Which types of cubic operator raise the lower bound

Example 1: ethenethiol, in the valence orbitals of 6-31G

Ethenethiol (C₂H₄S, SMILES C=CS, with its heavy atoms numbered from the left). Its nuclei are fixed at these points, in Å:
C1 0.272 −1.646 0
C2 −0.51 −0.58 0
S 0.03 1.087 0
H4 1.346 −1.57 0
H5 −0.145 −2.637 0
H6 −1.587 −0.642 0
H7 1.336 0.82 0
We keep 18 electrons in 16 localized RHF/6-31G valence orbitals, freeze 14 core electrons and leave out everything beyond the span of the intrinsic atomic orbitals (built on a minimal ANO-RCC basis). Filled in Hartree–Fock: 1 = σ(C1–C2), 2 = π(C1–C2), 3 = σ(C1–H4), 4 = σ(C1–H5), 5 = σ(C2–S), 6 = σ(C2–H6), 7 = sp(S), 8 = p(S), 9 = σ(S–H7). Empty: 10 = σ*(C1–C2), 11 = π*(C1–C2), 12 = σ*(C1–H4), 13 = σ*(C1–H5), 14 = σ*(C2–S), 15 = σ*(C2–H6), 16 = σ*(S–H7).

H is the Hamiltonian in these orbitals, defined by its integrals rounded to doubles, and E₀ is its lowest singlet energy, in this finite basis and not the continuum. Energies are in millihartree, measured from the Hartree–Fock energy, rounded to −475.47183 hartree. Hartree–Fock means the solution that our iterations reach, which need not be the lowest. Bounds are proved, rounding errors included, and other numbers are only computed. The bounds are rounded outwards, and the windows between them come from the printed numbers, as do percentages. A solve can stop short of its optimum, usually by under 0.1 millihartree, so two solves of the same program can differ slightly.

A lower bound L comes from a semidefinite program that writes H − L as a sum of squares, plus terms that vanish at this electron number and spin. The P, Q and G conditions supply the squares O†O in which O is a sum of terms a_p a_q (P), of terms a†_p a†_q (Q), or of terms a†_p a_q and a constant (G). The T2′ condition supplies (C + u)†(C + u) + (C + v)(C + v)†, whose three-body parts cancel. Here C is a sum of cubic terms a†_p a_q a_r, and u and v are sums of single annihilators. We use the doublet part of T2′, in which C has spin ½ and is a sum of terms E_pq a_r, where E_pq = a†_p↑ a_q↑ + a†_p↓ a_q↓. The dual program minimizes the energy over one- and two-electron density matrices that give the vanishing terms a zero mean and no allowed square a negative one. No real state need have these relaxed density matrices. A square's mean is a quadratic form in its coefficients, so each condition says that this form's matrix has no negative eigenvalue. To write it, we normal-order the terms with respect to Hartree–Fock, and count distinct products of spin-orbital operators as orthonormal.

An upper bound comes from a trial state, for which we try two or more choices of orbitals and starting point, suggested by a rough solve with T2′, and keep the most promising. Apart from the bound, we compute the state's second-order perturbation correction, from a random sample of its terms if there are too many to sum.

A selected-CI trial state of about 500,000 determinants in localized orbitals gives E₀ ≤ −170.8, and second-order perturbation theory would lower its energy by 0.04. P, Q and G give E₀ ≥ −220.3, so the window between the bounds is 49.5 wide.

The whole T2′ matrix has rows for 16³ = 4096 index triples pqr. It gives E₀ ≥ −172.1, a window of 1.3. We now build it up by type, with u and v ranging over all orbitals. We sort the orbitals into classes: π = 2 (filled π); Π = 11 (empty π); f = 1, 3–9 (other filled); e = 10, 12–16 (other empty). A pattern such as e†πe stands for the terms a†_p a_q a_r with p in e, one of q and r in π and the other in e, and ∗ is any orbital. Each round tries adding each of several patterns, and keeps the one that gains most. We stop after 11 rounds, or sooner if we have 94% of the whole matrix's gain or fewer than three candidates.

Before trying a change, we find the lowest and the fifth-lowest eigenvalue of the enlarged T2′ matrix at the present relaxed density matrices, in thousandths. A negative eigenvalue is a violation, and any above −0.05 is shown as 0.

We consider the patterns with at most one ∗. A round's candidates are those that hold under 45% of all triples and would add something, counting as one any that would add the same triples. If that makes 20 or more, we cut them down to those that would add at least 10% to our triples, or at least 2% of all triples. If there are more than twelve candidates, we make a quick estimate of the lowest eigenvalue with each, and try the seven with the lowest estimates, and four others at random.

Round 1. We try 11 of the 66 candidates.
pattern | new triples | lowest eigenvalue | fifth
Π†Πf | 16 | 0 | 0
Π†ff | 64 | 0 | 0
Π†f∗ | 192 | −4.3 | −2.5
f†f∗ | 1536 | −8.4 | −6.7
f†ee | 288 | −9.9 | −3.1
f†e∗ | 1248 | −12.1 | −7.1
e†ff | 384 | −10.7 | −3.7
e†fe | 576 | −7.5 | −5.5
e†f∗ | 1152 | −12.0 | −7.2
∗†ff | 1024 | −12.8 | −5.0
∗†ee | 576 | −10.5 | −4.2
Gains (here and below, from the unrounded bounds), largest first: f†e∗ 14.4, e†f∗ 12.7, f†f∗ 12.0, e†fe 9.0, ∗†ff 7.9, ∗†ee 6.3, f†ee 5.5, e†ff 5.5, Π†f∗ 0.51, Π†Πf 0.01, Π†ff 0.01.
We add f†e∗, which makes 1248 triples and gives E₀ ≥ −205.9, a window of 35.1.

Round 2, with f†e∗. We try 11 of the 28 candidates.
pattern | new triples | lowest eigenvalue | fifth
f†Πf | 128 | −4.7 | −2.1
f†ff | 512 | −7.0 | −3.9
f†f∗ | 768 | −7.3 | −4.9
e†ff | 384 | −7.3 | −4.6
e†fe | 576 | −6.9 | −4.9
e†f∗ | 1152 | −9.3 | −7.0
e†e∗ | 936 | −7.8 | −6.3
∗†πf | 256 | −3.2 | −2.4
∗†πe | 96 | −4.7 | −2.2
∗†ff | 1024 | −7.7 | −6.4
∗†fe | 768 | −7.1 | −4.9
Gains, largest first: e†f∗ 13.9, e†e∗ 13.7, ∗†fe 11.3, e†fe 10.8, ∗†ff 10.7, e†ff 9.0, ∗†πe 5.6, f†f∗ 4.8, ∗†πf 3.7, f†ff 3.1, f†Πf 1.1.
We add e†f∗, which makes 2400 triples and gives E₀ ≥ −192.0, a window of 21.2.

Round 3, with f†e∗ and e†f∗. We try 11 of the 23 candidates.
pattern | new triples | lowest eigenvalue | fifth
Π†f∗ | 192 | −2.9 | −1.4
f†πf | 128 | −4.8 | −1.4
f†π∗ | 152 | −4.8 | −2.0
f†f∗ | 768 | −5.7 | −3.0
e†π∗ | 90 | −2.4 | −1.4
e†Π∗ | 90 | −5.7 | −2.0
e†e∗ | 360 | −6.0 | −2.4
∗†πf | 160 | −5.1 | −1.8
∗†Πe | 96 | −5.7 | −2.2
∗†fe | 192 | −1.8 | −0.9
∗†ee | 288 | −3.2 | −1.4
Gains, largest first: f†f∗ 6.4, ∗†πf 5.6, ∗†Πe 5.3, Π†f∗ 5.0, e†e∗ 4.3, f†π∗ 3.5, ∗†ee 3.3, e†Π∗ 2.3, e†π∗ 1.9, f†πf 0.88, ∗†fe 0.58.
We add f†f∗, which makes 3168 triples and gives E₀ ≥ −185.6, a window of 14.8.

Round 4, with f†e∗, e†f∗ and f†f∗. We try 11 of the 15 candidates.
pattern | new triples | lowest eigenvalue | fifth
π†fe | 96 | −2.3 | −0.3
π†f∗ | 192 | −2.4 | −1.2
π†e∗ | 156 | −2.3 | −1.6
Π†fe | 96 | −1.2 | −0.2
Π†f∗ | 192 | −2.0 | −1.1
Π†e∗ | 156 | −1.4 | −0.8
e†π∗ | 90 | −2.2 | −1.4
e†Π∗ | 90 | −3.8 | −1.5
e†e∗ | 360 | −4.5 | −1.7
∗†Πe | 96 | −3.8 | −1.4
∗†fe | 192 | −2.3 | −1.3
Gains, largest first: Π†f∗ 4.6, ∗†Πe 4.5, π†e∗ 4.0, π†f∗ 3.4, Π†e∗ 3.0, e†Π∗ 2.5, e†e∗ 2.5, e†π∗ 2.0, ∗†fe 0.97, π†fe 0.54, Π†fe 0.45.
We add Π†f∗, which makes 3360 triples and gives E₀ ≥ −181.0, a window of 10.2.

Round 5, with f†e∗, e†f∗, f†f∗ and Π†f∗.
pattern | new triples | lowest eigenvalue | fifth
π†fe | 96 | −1.4 | −0.6
π†f∗ | 192 | −1.9 | −1.1
π†e∗ | 156 | −1.6 | −1.1
e†π∗ | 90 | −3.3 | −0.9
e†Π∗ | 90 | −3.5 | −1.3
e†ee | 216 | −2.1 | −0.5
e†e∗ | 360 | −4.5 | −1.4
∗†πe | 96 | −1.3 | −0.8
∗†Πe | 96 | −3.5 | −1.1
∗†ee | 288 | −2.1 | −0.5
Gains, largest first: ∗†Πe 3.0, e†Π∗ 3.0, π†e∗ 2.8, e†e∗ 2.7, ∗†πe 2.7, e†π∗ 2.5, π†f∗ 1.4, e†ee 1.4, ∗†ee 1.4, π†fe 0.46.
We add ∗†Πe, which makes 3456 triples and gives E₀ ≥ −178.0, a window of 7.2.

Round 6, with f†e∗, e†f∗, f†f∗, Π†f∗ and ∗†Πe.
pattern | new triples | lowest eigenvalue | fifth
π†fe | 96 | −1.0 | −0.5
π†f∗ | 192 | −1.1 | −0.8
π†e∗ | 144 | −1.1 | −0.7
e†π∗ | 90 | −2.8 | −0.7
e†ee | 216 | −1.7 | −0.5
e†e∗ | 288 | −1.7 | −0.7
∗†πe | 96 | −1.5 | −0.7
∗†ee | 288 | −1.7 | −0.6
Gains, largest first: e†π∗ 2.6, e†e∗ 1.9, ∗†ee 1.8, e†ee 1.4, ∗†πe 1.4, π†e∗ 1.3, π†f∗ 1.1, π†fe 0.58.
We add e†π∗, which makes 3546 triples and gives E₀ ≥ −175.4, a window of 4.6.

Round 7, with f†e∗, e†f∗, f†f∗, Π†f∗, ∗†Πe and e†π∗.
pattern | new triples | lowest eigenvalue | fifth
π†fe | 96 | −0.2 | 0
π†f∗ | 192 | −0.6 | −0.3
π†e∗ | 144 | −0.3 | −0.1
e†ee | 216 | −0.6 | −0.4
∗†ee | 288 | −0.6 | −0.4
Gains, largest first: ∗†ee 0.72, e†ee 0.63, π†f∗ 0.53, π†e∗ 0.24, π†fe 0.11.
We add ∗†ee, which makes 3834 triples and gives E₀ ≥ −174.7, a window of 3.9.

So 94% of the triples gain 45.6 of the possible 48.2, or 95%.

Example 2: ethenethiol with its H4–C1–C2–S dihedral at 80°, in the valence orbitals of 6-31G

The definitions and methods carry over from above, with every symbol now referring to this example.

Ethenethiol (C₂H₄S, SMILES C=CS, with its heavy atoms numbered from the left), turned about its C1–C2 bond so that the dihedral H4–C1–C2–S is 80° (from 0°). Its nuclei are fixed at these points, in Å:
C1 0.308 −0.346 1.602
C2 0.359 0.429 0.534
S −0.289 0.038 −1.047
H4 0.994 −1.163 1.754
H5 −0.431 −0.184 2.367
H6 0.819 1.404 0.537
H7 −0.76 −1.165 −0.721
We keep 18 electrons in 16 localized RHF/6-31G valence orbitals, freeze 14 core electrons and leave out everything beyond the span of the intrinsic atomic orbitals (built on a minimal ANO-RCC basis). Filled in Hartree–Fock: 1 = σ(C1–C2), 2 = π(C1–C2), 3 = σ(C1–H4), 4 = σ(C1–H5), 5 = σ(C2–S), 6 = σ(C2–H6), 7 = sp(S), 8 = p(S), 9 = σ(S–H7). Empty: 10 = σ*(C1–C2), 11 = π*(C1–C2), 12 = σ*(C1–H4), 13 = σ*(C1–H5), 14 = σ*(C2–S), 15 = σ*(C2–H6), 16 = σ*(S–H7).

Energies are in millihartree, measured from the Hartree–Fock energy, rounded to −475.34131 hartree.

A selected-CI trial state of about 1.5 million determinants in localized orbitals gives E₀ ≤ −191.3, and second-order perturbation theory would lower its energy by 0.04. P, Q and G give E₀ ≥ −248.9, so the window between the bounds is 57.6 wide.

The whole T2′ matrix has rows for 16³ = 4096 index triples pqr. It gives E₀ ≥ −193.2, a window of 1.9. We now build it up by type, with u and v ranging over all orbitals. We sort the orbitals into classes: c = 2, 11 (most correlated, with an occupation in the trial state more than 0.2 from Hartree–Fock's); f = 1, 3–9 (other filled); e = 10, 12–16 (other empty). A pattern such as e†ce stands for the terms a†_p a_q a_r with p in e, one of q and r in c and the other in e, and ∗ is any orbital.

We consider the patterns with at most one ∗.

Round 1. We try 11 of the 33 candidates.
pattern | new triples | lowest eigenvalue | fifth
c†ff | 128 | 0 | 0
f†ff | 512 | −3.3 | −1.9
f†f∗ | 1536 | −8.8 | −7.2
f†ee | 288 | −6.5 | −2.1
f†e∗ | 1248 | −12.3 | −7.9
e†f∗ | 1152 | −11.4 | −7.1
e†e∗ | 936 | −8.0 | −6.2
∗†cc | 64 | 0 | 0
∗†ff | 1024 | −10.8 | −5.6
∗†fe | 1536 | −8.7 | −7.7
∗†ee | 576 | −8.2 | −4.4
Gains (here and below, from the unrounded bounds), largest first: f†e∗ 12.4, ∗†fe 11.6, e†f∗ 11.5, f†f∗ 9.7, e†e∗ 7.0, ∗†ff 6.5, ∗†ee 3.6, f†ee 2.1, f†ff 0.16, c†ff 0.00, ∗†cc 0.00.
We add f†e∗, which makes 1248 triples and gives E₀ ≥ −236.5, a window of 45.2.

Round 2, with f†e∗. We try 11 of the 22 candidates.
pattern | new triples | lowest eigenvalue | fifth
c†c∗ | 120 | −8.1 | −4.7
c†e∗ | 312 | −9.0 | −5.0
f†cf | 256 | −4.7 | −3.2
f†c∗ | 288 | −6.2 | −3.7
e†ce | 144 | −4.1 | −2.3
e†c∗ | 360 | −8.5 | −5.0
e†fe | 576 | −5.4 | −3.9
e†f∗ | 1152 | −11.2 | −7.5
e†e∗ | 936 | −9.1 | −7.0
∗†cf | 512 | −8.4 | −5.5
∗†ce | 192 | −7.9 | −3.7
Gains, largest first: e†f∗ 18.1, e†e∗ 16.3, c†e∗ 14.6, c†c∗ 13.9, ∗†cf 11.7, ∗†ce 11.5, e†fe 9.6, e†c∗ 9.3, f†c∗ 6.2, e†ce 4.0, f†cf 3.9.
We add e†f∗, which makes 2400 triples and gives E₀ ≥ −218.5, a window of 27.2.

Round 3, with f†e∗ and e†f∗. We try 11 of the 17 candidates.
pattern | new triples | lowest eigenvalue | fifth
c†c∗ | 120 | −7.8 | −3.9
c†ff | 128 | −1.7 | −0.3
f†c∗ | 288 | −5.0 | −3.4
f†f∗ | 768 | −5.2 | −3.7
e†ce | 144 | −5.2 | −2.3
e†c∗ | 168 | −6.0 | −3.2
e†ee | 216 | −3.0 | −1.6
e†e∗ | 360 | −6.4 | −3.5
∗†cf | 320 | −5.2 | −3.5
∗†ce | 192 | −6.2 | −3.0
∗†ee | 288 | −3.1 | −1.9
Gains, largest first: c†c∗ 12.5, ∗†cf 9.0, f†f∗ 7.9, ∗†ce 7.8, f†c∗ 6.7, e†e∗ 6.0, e†c∗ 5.1, ∗†ee 3.8, e†ee 3.2, e†ce 2.9, c†ff 1.6.
We add c†c∗, which makes 2520 triples and gives E₀ ≥ −206.0, a window of 14.7.

Round 4, with f†e∗, e†f∗ and c†c∗. We try 11 of the 18 candidates.
pattern | new triples | lowest eigenvalue | fifth
c†ff | 128 | −5.6 | −0.5
c†fe | 192 | −3.2 | −1.3
c†f∗ | 320 | −7.1 | −1.9
f†cc | 32 | −4.6 | −1.8
f†c∗ | 288 | −5.8 | −2.7
f†f∗ | 768 | −4.4 | −2.9
e†c∗ | 168 | −4.7 | −3.0
e†ee | 216 | −1.9 | −1.1
∗†cc | 56 | −5.0 | −3.0
∗†ff | 640 | −6.5 | −2.3
∗†ee | 288 | −3.2 | −1.3
Gains, largest first: ∗†ff 5.4, f†c∗ 5.3, f†f∗ 5.3, ∗†cc 5.2, c†f∗ 4.4, f†cc 3.8, e†c∗ 3.2, ∗†ee 2.8, c†ff 2.7, c†fe 2.0, e†ee 1.9.
We add ∗†ff, which makes 3160 triples and gives E₀ ≥ −200.6, a window of 9.3.

Round 5, with f†e∗, e†f∗, c†c∗ and ∗†ff. We try 11 of the 13 candidates.
pattern | new triples | lowest eigenvalue | fifth
c†fe | 192 | −4.3 | −1.2
c†e∗ | 264 | −4.6 | −1.5
f†cc | 32 | −2.1 | −1.0
f†cf | 256 | −1.7 | −0.8
f†c∗ | 288 | −3.3 | −1.4
e†cc | 24 | −3.4 | −1.5
e†c∗ | 168 | −4.0 | −2.5
e†ee | 216 | −1.6 | −0.7
e†e∗ | 360 | −2.9 | −2.0
∗†cc | 56 | −4.1 | −2.1
∗†ee | 288 | −3.3 | −0.8
Gains, largest first: ∗†cc 3.6, f†c∗ 3.4, e†c∗ 3.0, c†e∗ 2.7, e†e∗ 2.3, e†cc 2.2, f†cc 2.1, ∗†ee 2.1, c†fe 1.7, f†cf 1.6, e†ee 1.5.
We add ∗†cc, which makes 3216 triples and gives E₀ ≥ −197.0, a window of 5.7.

Round 6, with f†e∗, e†f∗, c†c∗, ∗†ff and ∗†cc.
pattern | new triples | lowest eigenvalue | fifth
c†fe | 192 | −1.1 | −0.6
c†ee | 72 | −0.4 | −0.1
c†e∗ | 264 | −1.3 | −0.9
f†cf | 256 | −1.5 | −0.7
e†ce | 144 | −2.1 | −1.1
e†ee | 216 | −2.0 | −0.4
e†e∗ | 360 | −2.8 | −1.8
∗†ee | 288 | −2.4 | −0.5
Gains, largest first: c†e∗ 1.5, e†e∗ 1.5, ∗†ee 1.5, f†cf 1.3, e†ee 0.96, c†fe 0.94, e†ce 0.77, c†ee 0.62.
We add c†e∗, which makes 3480 triples and gives E₀ ≥ −195.5, a window of 4.2.

So 85% of the triples gain 53.4 of the possible 55.7, or 96%.

Example 3: ethanethiol with its C1–H4, C1–H5 and C1–H6 bonds stretched to 2.30 Å, in the valence orbitals of 6-31G

The definitions and methods carry over from above, with every symbol now referring to this example.

Ethanethiol (C₂H₆S, SMILES CCS, with its heavy atoms numbered from the left), with its C1–H4, C1–H5 and C1–H6 bonds stretched from 1.09 to 2.30 Å. Its nuclei are fixed at these points, in Å:
C1 0.05 0.334 −1.589
C2 −0.092 −0.684 −0.475
S 0.074 0.075 1.181
H4 2.063 1.433 −1.419
H5 −0.045 −0.722 −3.63
H6 −1.642 1.89 −1.491
H7 0.704 −1.427 −0.517
H8 −1.056 −1.193 −0.514
H9 −0.95 0.916 1.052
We keep 20 electrons in 18 localized RHF/6-31G valence orbitals, freeze 14 core electrons and leave out everything beyond the span of the intrinsic atomic orbitals (built on a minimal ANO-RCC basis). Filled in Hartree–Fock: 1 = s(C1), 2 = σ(C1–C2), 3 = σ(H4–C1–H5), 4 = σ(H4–C1–H6), 5 = σ(C2–S), 6 = σ(C2–H7), 7 = σ(C2–H8), 8 = sp(S), 9 = p(S), 10 = σ(S–H9). Empty: 11 = σ*(C1–C2), 12 = sp(C1) − s(H4) − s(H5) − s(H6), 13 = σ*(C1–H5), 14 = σ*(C1–H6), 15 = σ*(C2–S), 16 = σ*(C2–H7), 17 = σ*(C2–H8), 18 = σ*(S–H9).

Energies are in millihartree, measured from the Hartree–Fock energy, rounded to −476.08225 hartree.

A selected-CI trial state of about 500,000 determinants in localized orbitals gives E₀ ≤ −341.4, and second-order perturbation theory would lower its energy by 1.7. P, Q and G give E₀ ≥ −430.1, so the window between the bounds is 88.7 wide.

The whole T2′ matrix has rows for 18³ = 5832 index triples pqr. It gives E₀ ≥ −350.2, a window of 8.8. We now build it up by type, with u and v ranging over all orbitals. We sort the orbitals into classes: c = 3, 4, 12 (most correlated, with an occupation in the trial state more than 0.3 from Hartree–Fock's); f = 1, 2, 5–10 (other filled); e = 11, 13–18 (other empty). A pattern such as e†ce stands for the terms a†_p a_q a_r with p in e, one of q and r in c and the other in e.

We consider the patterns with a class for every index.

Round 1. We try 11 of the 18 candidates.
pattern | new triples | lowest eigenvalue | fifth
c†ce | 126 | 0 | 0
c†ff | 192 | 0 | 0
c†fe | 336 | −5.0 | −3.6
c†ee | 147 | 0 | 0
f†ff | 512 | −4.8 | −2.1
f†fe | 896 | −10.0 | −7.1
f†ee | 392 | −17.7 | −2.3
e†cf | 336 | 0 | 0
e†ff | 448 | −14.6 | −5.5
e†fe | 784 | −8.9 | −7.4
e†ee | 343 | −3.7 | −2.3
Gains (here and below, from the unrounded bounds), largest first: f†ee 8.9, e†ff 7.8, e†fe 6.7, f†fe 6.4, f†ff 0.33, c†fe 0.24, e†ee 0.06, c†ce 0.00, c†ff 0.00, c†ee 0.00, e†cf 0.00.
We add f†ee, which makes 392 triples and gives E₀ ≥ −421.2, a window of 79.8.

Round 2, with f†ee. We try 11 of the 17 candidates.
pattern | new triples | lowest eigenvalue | fifth
c†ce | 126 | −12.2 | −1.9
c†ff | 192 | −0.3 | −0.1
c†ee | 147 | −14.6 | −1.3
f†ce | 336 | −15.6 | −4.4
f†ff | 512 | −9.4 | −4.8
f†fe | 896 | −9.8 | −7.4
e†cf | 336 | −0.5 | −0.1
e†ce | 294 | −10.9 | −4.5
e†ff | 448 | −7.1 | −0.8
e†fe | 784 | −13.9 | −8.4
e†ee | 343 | −8.0 | −3.1
Gains, largest first: e†fe 11.5, f†fe 7.2, c†ee 4.4, f†ce 3.7, f†ff 3.4, e†ce 3.2, e†ff 2.8, e†ee 2.2, c†ce 1.1, e†cf 0.20, c†ff 0.12.
We add e†fe, which makes 1176 triples and gives E₀ ≥ −409.6, a window of 68.2.

Round 3, with f†ee and e†fe. We try 11 of the 16 candidates.
pattern | new triples | lowest eigenvalue | fifth
c†cf | 144 | −9.8 | −1.1
c†ce | 126 | −14.0 | −2.0
c†fe | 336 | −6.7 | −4.3
c†ee | 147 | −8.3 | −1.5
f†cf | 384 | −8.3 | −3.3
f†ce | 336 | −14.2 | −2.9
f†fe | 896 | −7.2 | −5.3
e†cc | 63 | −3.6 | −0.2
e†ce | 294 | −10.8 | −6.2
e†ff | 448 | −9.1 | −4.7
e†ee | 343 | −7.4 | −2.5
Gains, largest first: f†fe 6.1, e†ce 4.5, e†ff 4.3, f†ce 3.9, c†ee 3.6, e†ee 2.4, c†fe 2.1, f†cf 1.9, c†ce 1.7, c†cf 1.2, e†cc 0.39.
We add f†fe, which makes 2072 triples and gives E₀ ≥ −403.5, a window of 62.1.

Round 4, with f†ee, e†fe and f†fe. We try 11 of the 15 candidates.
pattern | new triples | lowest eigenvalue | fifth
c†cf | 144 | −11.4 | −1.3
c†ce | 126 | −14.6 | −3.4
c†fe | 336 | −7.9 | −5.4
c†ee | 147 | −9.3 | −1.5
f†cc | 72 | −4.6 | −1.1
f†cf | 384 | −8.5 | −4.4
f†ce | 336 | −12.8 | −3.6
e†cc | 63 | −5.8 | −0.9
e†cf | 336 | −5.6 | −1.5
e†ce | 294 | −11.2 | −6.6
e†ee | 343 | −5.2 | −2.0
Gains, largest first: e†ce 5.5, f†ce 4.5, c†ee 4.4, c†fe 4.0, e†ee 3.4, f†cf 3.1, e†cf 2.6, c†ce 2.5, c†cf 1.9, f†cc 0.87, e†cc 0.51.
We add e†ce, which makes 2366 triples and gives E₀ ≥ −398.0, a window of 56.6.

Round 5, with f†ee, e†fe, f†fe and e†ce. We try 11 of the 14 candidates.
pattern | new triples | lowest eigenvalue | fifth
c†cc | 27 | −24.5 | −6.0
c†cf | 144 | −10.7 | −1.8
c†ce | 126 | −17.9 | −10.7
c†fe | 336 | −7.7 | −4.6
c†ee | 147 | −8.0 | −1.2
f†cf | 384 | −9.7 | −4.1
f†ce | 336 | −16.4 | −3.5
e†cc | 63 | −10.3 | −4.1
e†cf | 336 | −4.4 | −1.5
e†ff | 448 | −5.2 | −2.0
e†ee | 343 | −4.7 | −2.3
Gains, largest first: e†ff 5.6, f†ce 5.5, c†ce 3.5, f†cf 3.3, e†ee 3.2, c†fe 3.1, e†cf 2.5, c†ee 2.4, c†cf 1.9, c†cc 1.6, e†cc 1.1.
We add e†ff, which makes 2814 triples and gives E₀ ≥ −392.4, a window of 51.0.

Round 6, with f†ee, e†fe, f†fe, e†ce and e†ff. We try 11 of the 13 candidates.
pattern | new triples | lowest eigenvalue | fifth
c†cc | 27 | −23.9 | −6.2
c†cf | 144 | −11.4 | −2.8
c†ce | 126 | −19.1 | −10.2
c†ff | 192 | −6.5 | −0.9
c†fe | 336 | −8.5 | −4.9
f†cc | 72 | −6.7 | −2.2
f†cf | 384 | −10.1 | −4.3
f†ce | 336 | −16.3 | −3.2
f†ff | 512 | −6.4 | −1.9
e†cc | 63 | −10.6 | −4.7
e†cf | 336 | −9.4 | −2.5
Gains, largest first: e†cf 5.8, f†ce 5.7, f†cf 3.7, c†ce 3.6, c†fe 3.6, c†ff 2.7, f†ff 2.7, c†cf 2.2, c†cc 1.8, e†cc 1.2, f†cc 1.0.
We add e†cf, which makes 3150 triples and gives E₀ ≥ −386.6, a window of 45.2.

Round 7, with f†ee, e†fe, f†fe, e†ce, e†ff and e†cf.
pattern | new triples | lowest eigenvalue | fifth
c†cc | 27 | −22.9 | −8.0
c†cf | 144 | −12.9 | −4.7
c†ce | 126 | −22.7 | −14.5
c†ff | 192 | −8.3 | −1.4
c†fe | 336 | −19.7 | −7.1
c†ee | 147 | −8.0 | −2.9
f†cc | 72 | −10.4 | −4.6
f†cf | 384 | −10.9 | −4.4
f†ce | 336 | −14.5 | −3.1
f†ff | 512 | −7.9 | −1.6
e†cc | 63 | −12.9 | −8.0
e†ee | 343 | −11.2 | −3.6
Gains, largest first: f†ce 5.1, c†ce 4.5, c†fe 4.2, c†ff 3.9, f†cf 3.9, f†ff 3.0, e†ee 2.8, c†cf 2.6, c†cc 2.2, e†cc 1.7, c†ee 1.6, f†cc 1.2.
We add f†ce, which makes 3486 triples and gives E₀ ≥ −381.5, a window of 40.1.

Round 8, with f†ee, e†fe, f†fe, e†ce, e†ff, e†cf and f†ce.
pattern | new triples | lowest eigenvalue | fifth
c†cc | 27 | −27.7 | −10.4
c†cf | 144 | −12.8 | −4.2
c†ce | 126 | −25.6 | −16.1
c†ff | 192 | −6.7 | −0.3
c†fe | 336 | −21.4 | −10.4
c†ee | 147 | −11.7 | −4.3
f†cc | 72 | −16.7 | −8.0
f†cf | 384 | −13.9 | −5.3
f†ff | 512 | −6.8 | −1.8
e†cc | 63 | −17.6 | −11.2
e†ee | 343 | −12.6 | −3.2
Gains, largest first: c†ce 5.2, c†fe 4.4, f†cf 3.8, f†ff 3.0, e†ee 3.0, c†cf 2.8, c†ee 2.6, e†cc 2.6, c†ff 2.5, c†cc 2.2, f†cc 1.8.
We add c†ce, which makes 3612 triples and gives E₀ ≥ −376.3, a window of 34.9.

Round 9, with f†ee, e†fe, f†fe, e†ce, e†ff, e†cf, f†ce and c†ce.
pattern | new triples | lowest eigenvalue | fifth
c†cc | 27 | −33.8 | −21.4
c†cf | 144 | −10.4 | −4.6
c†ff | 192 | −7.9 | −0.5
c†fe | 336 | −12.9 | −8.5
c†ee | 147 | −11.7 | −4.0
f†cc | 72 | −16.2 | −7.1
f†cf | 384 | −12.1 | −3.9
f†ff | 512 | −10.0 | −1.8
e†cc | 63 | −22.7 | −12.9
e†ee | 343 | −7.8 | −2.8
Gains, largest first: c†fe 4.3, f†cf 4.0, e†cc 3.8, f†ff 3.2, c†ee 3.1, c†cc 3.0, e†ee 2.7, c†ff 2.5, c†cf 2.2, f†cc 2.2.
We add c†fe, which makes 3948 triples and gives E₀ ≥ −372.0, a window of 30.6.

Round 10, with f†ee, e†fe, f†fe, e†ce, e†ff, e†cf, f†ce, c†ce and c†fe.
pattern | new triples | lowest eigenvalue | fifth
c†cc | 27 | −28.5 | −17.2
c†cf | 144 | −12.3 | −6.3
c†ff | 192 | −5.2 | −0.6
c†ee | 147 | −5.6 | −3.5
f†cc | 72 | −11.9 | −4.9
f†cf | 384 | −11.0 | −3.6
f†ff | 512 | −9.7 | −1.3
e†cc | 63 | −14.6 | −8.7
e†ee | 343 | −5.9 | −2.8
Gains, largest first: f†cf 3.7, e†cc 3.5, f†ff 3.4, c†cc 3.2, e†ee 3.0, c†cf 2.8, c†ee 2.2, c†ff 1.8, f†cc 1.7.
We add f†cf, which makes 4332 triples and gives E₀ ≥ −368.4, a window of 27.0.

Round 11, with f†ee, e†fe, f†fe, e†ce, e†ff, e†cf, f†ce, c†ce, c†fe and f†cf.
pattern | new triples | lowest eigenvalue | fifth
c†cc | 27 | −30.1 | −16.8
c†cf | 144 | −10.1 | −4.9
c†ff | 192 | −4.7 | −0.5
c†ee | 147 | −5.8 | −2.6
f†cc | 72 | −7.9 | −3.4
f†ff | 512 | −4.9 | −1.4
e†cc | 63 | −13.5 | −6.4
e†ee | 343 | −4.0 | −2.6
Gains, largest first: e†cc 3.7, f†ff 3.6, e†ee 2.9, c†cc 2.8, c†cf 2.8, c†ee 2.2, c†ff 1.7, f†cc 1.5.
We add e†cc, which makes 4395 triples and gives E₀ ≥ −364.6, a window of 23.2.

So 75% of the triples gain 65.5 of the possible 79.9, or 82%.

Example 4: ethanethiol with its C1–C2 bond stretched to 2.55 Å, in 6-31G

The definitions and methods carry over from above, with every symbol now referring to this example.

Ethanethiol (C₂H₆S, SMILES CCS, with its heavy atoms numbered from the left), with its C1–C2 bond stretched from 1.52 to 2.55 Å. Its nuclei are fixed at these points, in Å:
C1 0.125 0.87 −2.175
C2 −0.115 −0.843 −0.301
S 0.052 −0.084 1.355
H4 1.077 1.39 −2.095
H5 0.08 0.37 −3.141
H6 −0.676 1.606 −2.129
H7 0.682 −1.586 −0.343
H8 −1.078 −1.352 −0.34
H9 −0.972 0.757 1.226
We keep 20 electrons in 36 localized RHF/6-31G orbitals, and freeze 14 core electrons. Filled in Hartree–Fock: 1 = σ(C1–C2), 2 = σ(C1–H4), 3 = σ(C1–H5), 4 = σ(C1–H6), 5 = σ(C2–S), 6 = σ(C2–H7), 7 = σ(C2–H8), 8 = sp(S), 9 = p(S), 10 = σ(S–H9). Empty: 11 = σ*(C1–C2), 12 = σ*(C1–H4), 13 = σ*(C1–H5), 14 = σ*(C1–H6), 15 = σ*(C2–S), 16 = σ*(C2–H7), 17 = σ*(C2–H8), 18 = σ*(S–H9). Outer (empty, and beyond the valence shells): 19–22 = s, px, py, pz on C1; 23–26 = s, px, py, pz on C2; 27–30 = s, px, py, pz on S; 31 = s on H4; 32 = s on H5; 33 = s on H6; 34 = s on H7; 35 = s on H8; 36 = s on H9.

Energies are in millihartree, measured from the Hartree–Fock energy, rounded to −476.50583 hartree.

A selected-CI trial state of about 1 million determinants in localized orbitals gives E₀ ≤ −319.6, and second-order perturbation theory would lower its energy by 6.8. P, Q and G give E₀ ≥ −417.2, so the window between the bounds is 97.6 wide.

The whole T2′ matrix has rows for 36³ = 46656 index triples pqr. It gives E₀ ≥ −329.1, a window of 9.5. We now build it up by type, with u and v ranging over all orbitals. We sort the orbitals into classes: c = 1, 11 (most correlated, with an occupation in the trial state more than 0.2 from Hartree–Fock's); f = 2–10 (other filled); e = 12–36 (other empty). A pattern such as e†ce stands for the terms a†_p a_q a_r with p in e, one of q and r in c and the other in e, and ∗ is any orbital. Each round tries adding each of several patterns, and keeps the one that gains most per new triple.

We consider the patterns with at most one ∗. If there are more than twelve candidates, we make a quick estimate of the lowest eigenvalue with each, and try the seven with the lowest ratio of that to (new triples)^0.6, and four others at random.

Round 1. We try 11 of the 31 candidates.
pattern | new triples | lowest eigenvalue | fifth
f†cc | 36 | 0 | 0
f†c∗ | 1260 | −3.8 | −2.7
f†ff | 729 | −4.8 | −1.0
f†f∗ | 5103 | −9.0 | −6.0
f†ee | 5625 | −10.8 | −3.2
f†e∗ | 10575 | −16.5 | −11.1
e†cc | 100 | 0 | 0
e†ff | 2025 | −7.3 | −2.3
∗†cc | 144 | 0 | 0
∗†cf | 1296 | −3.5 | −2.5
∗†ff | 2916 | −11.8 | −5.2
Gains (here and below, from the unrounded bounds), largest first: f†e∗ 15.4, ∗†ff 8.4, f†f∗ 5.4, f†ee 4.6, e†ff 3.5, ∗†cf 0.61, f†c∗ 0.18, f†ff 0.03, f†cc 0.00, e†cc 0.00, ∗†cc 0.00.
We add ∗†ff, which makes 2916 triples and gives E₀ ≥ −408.8, a window of 89.2.

Round 2, with ∗†ff. We try 11 of the 20 candidates.
pattern | new triples | lowest eigenvalue | fifth
c†fe | 900 | −5.7 | −3.3
c†f∗ | 972 | −6.7 | −4.4
f†cf | 324 | −3.9 | −2.6
f†c∗ | 1260 | −7.8 | −4.6
f†fe | 4050 | −11.1 | −5.9
f†f∗ | 4374 | −12.5 | −7.2
f†ee | 5625 | −9.9 | −7.0
e†cf | 900 | −12.1 | −7.1
e†ce | 2500 | −4.3 | −3.2
e†c∗ | 3500 | −13.7 | −8.0
∗†cf | 1296 | −17.8 | −9.5
Gains, largest first: ∗†cf 24.3, e†c∗ 17.1, f†f∗ 14.8, e†cf 12.5, f†fe 12.4, f†ee 7.0, c†f∗ 6.3, f†c∗ 3.5, e†ce 3.1, c†fe 2.5, f†cf 1.9.
We add ∗†cf, which makes 4212 triples and gives E₀ ≥ −384.5, a window of 64.9.

Round 3, with ∗†ff and ∗†cf. We try 11 of the 14 candidates.
pattern | new triples | lowest eigenvalue | fifth
c†fe | 900 | −4.4 | −2.4
c†ee | 1250 | −1.6 | −0.2
c†e∗ | 2350 | −6.8 | −4.4
f†ce | 900 | −4.9 | −1.1
f†c∗ | 936 | −7.0 | −2.6
f†fe | 4050 | −10.9 | −4.6
f†e∗ | 10575 | −14.7 | −10.0
e†ce | 2500 | −4.9 | −3.0
e†c∗ | 2600 | −7.0 | −4.4
e†fe | 11250 | −9.3 | −7.1
∗†ce | 3600 | −9.7 | −5.8
Gains, largest first: e†fe 20.0, f†e∗ 19.0, ∗†ce 10.7, e†c∗ 8.8, f†fe 8.5, c†e∗ 5.8, e†ce 5.7, c†fe 2.2, f†c∗ 1.8, f†ce 1.2, c†ee 0.54.
We add e†c∗, which makes 6812 triples and gives E₀ ≥ −375.8, a window of 56.2.

Round 4, with ∗†ff, ∗†cf and e†c∗. We try 11 of the 17 candidates.
pattern | new triples | lowest eigenvalue | fifth
c†cc | 8 | −15.7 | −0.2
c†ce | 200 | −2.8 | −1.2
c†c∗ | 208 | −16.2 | −2.0
c†fe | 900 | −2.9 | −1.4
f†cc | 36 | −4.6 | −2.2
f†ce | 900 | −3.4 | −1.2
f†c∗ | 936 | −5.9 | −3.9
f†e∗ | 10575 | −13.0 | −8.8
∗†cc | 44 | −15.9 | −3.3
∗†ce | 1100 | −5.1 | −2.8
∗†fe | 16200 | −12.7 | −8.3
Gains, largest first: ∗†fe 29.5, f†e∗ 19.9, ∗†ce 5.0, c†c∗ 4.7, f†c∗ 3.3, ∗†cc 3.1, c†ce 2.6, c†cc 2.3, f†ce 2.2, c†fe 2.1, f†cc 0.92.
We add c†cc, which makes 6820 triples and gives E₀ ≥ −373.4, a window of 53.8.

Round 5, with ∗†ff, ∗†cf, e†c∗ and c†cc. We try 11 of the 14 candidates.
pattern | new triples | lowest eigenvalue | fifth
c†ce | 200 | −2.5 | −1.1
c†fe | 900 | −3.9 | −1.5
c†e∗ | 2350 | −5.8 | −3.0
f†cc | 36 | −3.3 | −1.3
f†ce | 900 | −3.8 | −1.0
f†c∗ | 936 | −5.0 | −2.8
f†fe | 4050 | −9.6 | −3.8
f†e∗ | 10575 | −12.7 | −8.7
e†fe | 11250 | −9.0 | −6.5
∗†ce | 1100 | −5.7 | −2.7
∗†fe | 16200 | −13.1 | −8.5
Gains, largest first: ∗†fe 29.5, e†fe 21.7, f†e∗ 20.1, f†fe 8.6, c†e∗ 5.4, ∗†ce 4.9, f†c∗ 3.1, c†ce 2.4, c†fe 2.1, f†ce 2.1, f†cc 0.78.
We add f†cc, which makes 6856 triples and gives E₀ ≥ −372.7, a window of 53.1.

Round 6, with ∗†ff, ∗†cf, e†c∗, c†cc and f†cc.
pattern | new triples | lowest eigenvalue | fifth
c†ce | 200 | −2.3 | −1.0
c†fe | 900 | −2.5 | −1.1
c†ee | 1250 | −0.9 | −0.2
c†e∗ | 2350 | −4.1 | −2.5
f†ce | 900 | −3.7 | −1.2
f†fe | 4050 | −9.2 | −3.8
f†ee | 5625 | −8.6 | −5.7
f†e∗ | 10575 | −12.1 | −8.4
e†fe | 11250 | −8.6 | −6.5
e†ee | 15625 | −10.5 | −4.5
∗†ce | 1100 | −5.5 | −2.3
∗†fe | 16200 | −12.7 | −8.3
Gains, largest first: ∗†fe 29.5, e†fe 21.9, f†e∗ 20.7, f†fe 8.8, f†ee 8.7, e†ee 7.8, c†e∗ 5.2, ∗†ce 5.0, c†ce 2.4, f†ce 2.3, c†fe 2.0, c†ee 0.45.
We add c†ce, which makes 7056 triples and gives E₀ ≥ −370.3, a window of 50.7.

Round 7, with ∗†ff, ∗†cf, e†c∗, c†cc, f†cc and c†ce.
pattern | new triples | lowest eigenvalue | fifth
c†fe | 900 | −1.6 | −1.0
c†ee | 1250 | −1.3 | −0.4
c†e∗ | 2150 | −2.2 | −1.4
f†ce | 900 | −3.6 | −1.0
f†fe | 4050 | −9.0 | −3.6
f†ee | 5625 | −9.6 | −5.7
f†e∗ | 10575 | −12.9 | −8.6
e†fe | 11250 | −8.7 | −6.3
e†ee | 15625 | −9.4 | −3.7
∗†fe | 16200 | −12.5 | −7.8
Gains, largest first: ∗†fe 29.1, f†e∗ 22.4, e†fe 22.2, f†ee 10.2, f†fe 8.5, e†ee 7.8, c†e∗ 2.9, f†ce 2.7, c†fe 2.0, c†ee 0.95.
We add f†ce, which makes 7956 triples and gives E₀ ≥ −367.7, a window of 48.1.

Round 8, with ∗†ff, ∗†cf, e†c∗, c†cc, f†cc, c†ce and f†ce.
pattern | new triples | lowest eigenvalue | fifth
c†fe | 900 | −1.3 | −0.6
c†ee | 1250 | −1.3 | −0.4
c†e∗ | 2150 | −2.0 | −0.9
f†fe | 4050 | −8.6 | −3.4
f†ee | 5625 | −10.7 | −6.0
f†e∗ | 9675 | −11.5 | −7.0
e†fe | 11250 | −8.8 | −6.3
e†ee | 15625 | −8.7 | −3.4
∗†fe | 16200 | −12.1 | −7.5
Gains, largest first: ∗†fe 29.5, e†fe 24.2, f†e∗ 19.8, f†ee 13.4, f†fe 8.3, e†ee 7.6, c†e∗ 2.5, c†fe 1.5, c†ee 1.1.
We add f†ee, which makes 13581 triples and gives E₀ ≥ −354.3, a window of 34.7.

Round 9, with ∗†ff, ∗†cf, e†c∗, c†cc, f†cc, c†ce, f†ce and f†ee.
pattern | new triples | lowest eigenvalue | fifth
c†fe | 900 | −0.7 | −0.2
c†ee | 1250 | −1.9 | −1.1
c†e∗ | 2150 | −2.1 | −1.1
f†fe | 4050 | −4.7 | −1.6
e†fe | 11250 | −5.7 | −4.2
e†ee | 15625 | −3.9 | −2.6
∗†fe | 16200 | −7.5 | −5.2
Gains, largest first: ∗†fe 21.8, e†fe 19.2, e†ee 7.8, f†fe 6.4, c†e∗ 3.6, c†ee 3.1, c†fe 0.82.
We add c†ee, which makes 14831 triples and gives E₀ ≥ −351.2, a window of 31.6.

Round 10, with ∗†ff, ∗†cf, e†c∗, c†cc, f†cc, c†ce, f†ce, f†ee and c†ee.
pattern | new triples | lowest eigenvalue | fifth
c†fe | 900 | −0.6 | −0.2
f†fe | 4050 | −4.1 | −1.8
e†fe | 11250 | −5.3 | −4.1
e†ee | 15625 | −3.8 | −2.5
∗†fe | 16200 | −6.9 | −4.8
Gains, largest first: ∗†fe 20.1, e†fe 17.9, e†ee 7.7, f†fe 6.5, c†fe 0.50.
We add f†fe, which makes 18881 triples and gives E₀ ≥ −344.7, a window of 25.1.

Round 11, with ∗†ff, ∗†cf, e†c∗, c†cc, f†cc, c†ce, f†ce, f†ee, c†ee and f†fe.
pattern | new triples | lowest eigenvalue | fifth
c†fe | 900 | −0.3 | −0.1
e†fe | 11250 | −3.2 | −2.1
e†ee | 15625 | −3.1 | −2.0
∗†fe | 12150 | −3.3 | −2.1
Gains, largest first: ∗†fe 13.7, e†fe 13.1, e†ee 9.5, c†fe 0.48.
We add e†fe, which makes 30131 triples and gives E₀ ≥ −331.6, a window of 12.0.

So 65% of the triples gain 85.6 of the possible 88.1, or 97%.